The Lipkin–Meshkov–Glick model with 20 fermions: bounds from sums of squares

20 fermions occupy two 20-fold levels a distance 15 apart, in the multiplet of largest quasi-spin. They have the pair-scattering term −(S₊² + S₋²)/2, an exchange term 2 (S_x² + S_y²) and a one-body mixing −S_x. On the 21 states of S = 10, with [S_x, S_y] = iS_z,
H = S_x² + 3 S_y² − S_x + 15 S_z.
Bound the lowest eigenvalue E.

Bounds are rounded outwards (lower ones down, upper ones up). Gaps and percentages come from the printed numbers, unless stated otherwise.

A coherent state along the unit vector n has ⟨S_x²⟩ = 95 n_x² + 5, so ⟨H⟩ = 95 n_x² + 285 n_y² − 10 n_x + 150 n_z + 20. At n = (0.03, 0, −√0.9991), E ≤ −130.14. At the unrounded minimum the curvatures of ⟨H⟩/S are 33.99 and 72.01, so harmonic fluctuations would lower its −130.147 by (√72.01 − √33.99)²/4, to −131.910 (uncertified). With m the projection on the unrounded best n, the states m = 9 and 8 lie 53.0 and 102 above m = 10, and |⟨10|H|8⟩| ≈ 13.8. Mixing m ≥ 8 gives E ≤ −131.978, m ≥ 6 gives E ≤ −132.066 and m ≥ 2 gives E ≤ −132.070.

Berezin–Lieb. H is an integral over coherent-state projectors, which resolve the identity, of a function found by S_x → 11 n_x and S_x² → 11·11.5 n_x² − 5.5. So E is at least that function's minimum on the sphere. The function is 126.5 n_x² + 379.5 n_y² − 11 n_x + 165 n_z − 22. Adding 82.225 (n² − 1) and completing squares, E ≥ −22 − 82.225 − 5.5²/208.725 − 82.5²/82.225 ≥ −187.15.

Real squares. Adding 0.72 times the Casimir S_x² + S_y² + S_z² = 110 gives H + 79.2 = 1.72 S_x² + 3.72 S_y² + 0.72 S_z² − S_x + 15 S_z. Completing each square, E ≥ −79.2 − 0.5²/1.72 − 7.5²/0.72 ≥ −157.48. Equality would need the sharp values S_x ≈ 0.291, S_y = 0 and S_z ≈ −10.4, against ΔS_x ΔS_y ≥ |⟨S_z⟩|/2 ≈ 5.2.

Complex squares are positive too, and bring in the commutators:
A = 1.63 S_x − 2.432 iS_y − 0.4855, A†A = 2.6569 S_x² + 5.914624 S_y² − 1.58273 S_x + 3.96416 S_z + 0.23571025,
B = 0.63 S_z − 0.029 iS_y + 6.284, B†B = 0.000841 S_y² + 0.3969 S_z² − 0.01827 S_x + 7.91784 S_z + 39.488656.
With 0.63 times the Casimir,
H + 69.3 = 1.63 S_x² + 3.63 S_y² + 0.63 S_z² − S_x + 15 S_z = A†A/1.63 + B†B/0.63 + r S_y² − 0.4855²/1.63 − 6.284²/0.63,
where r = 3.63 − 2.432²/1.63 − 0.029²/0.63 ≈ 6.1×10⁻⁵ > 0. So E ≥ −69.3 − 0.4855²/1.63 − 6.284²/0.63 ≥ −132.126.

Diagonalization gives E ≤ −132.07001, which is about 1.92 below the best coherent state's −130.147. Gaps are shares of that 1.92. The ground state's unrounded moments give ⟨A†A/1.63⟩ ≈ 0.0019, ⟨B†B/0.63⟩ ≈ 0.053 and ⟨r S_y²⟩ ≈ 0.00021. The harmonic estimate is too high by 8.3%. The best sums of squares of polynomials of degree d in the spin give these bounds, beside the (uncertified) moments of their dual solutions. Each row has its own certificate, which isn't printed, so d = 1 can beat the rounded squares above.
d | operators | E ≥ | gap | ⟨S_x²⟩ | ⟨S_y²⟩ | ⟨S_z²⟩ | ⟨S_x⟩ | ⟨S_z⟩ | time
1 | 4 | −132.12461 | 2.8% | 7.52 | 3.34 | 99.15 | 0.30 | −9.96 | 30 ms
2 | 9 | −132.07003 | 0.0010% | 7.43 | 3.38 | 99.20 | 0.30 | −9.96 | 60 ms
exact | – | −132.07002 | – | 7.43 | 3.38 | 99.20 | 0.30 | −9.96 | –

For other spins, with the linear terms multiplied by S/10, the energy, that scale and each method's gap are below. The row S = 10 uses the figures above, and the others unrounded ones.
S | E ≤ | scale | Berezin–Lieb | real squares | d = 1 | d = 2
5/2 | −4.90 | 0.520 | 2929% | 1192% | 8.5% | 0.19%
5 | −28.52 | 0.984 | 2899% | 1281% | 5.2% | ≤0.01%
10 | −132.07 | 1.92 | 2869% | 1323% | 2.8% | 0.0010%
20 | −564.38 | 3.81 | 2843% | 1340% | 1.5% | ≤0.01%
40 | −2329.87 | 7.57 | 2831% | 1350% | 0.75% | ≤0.01%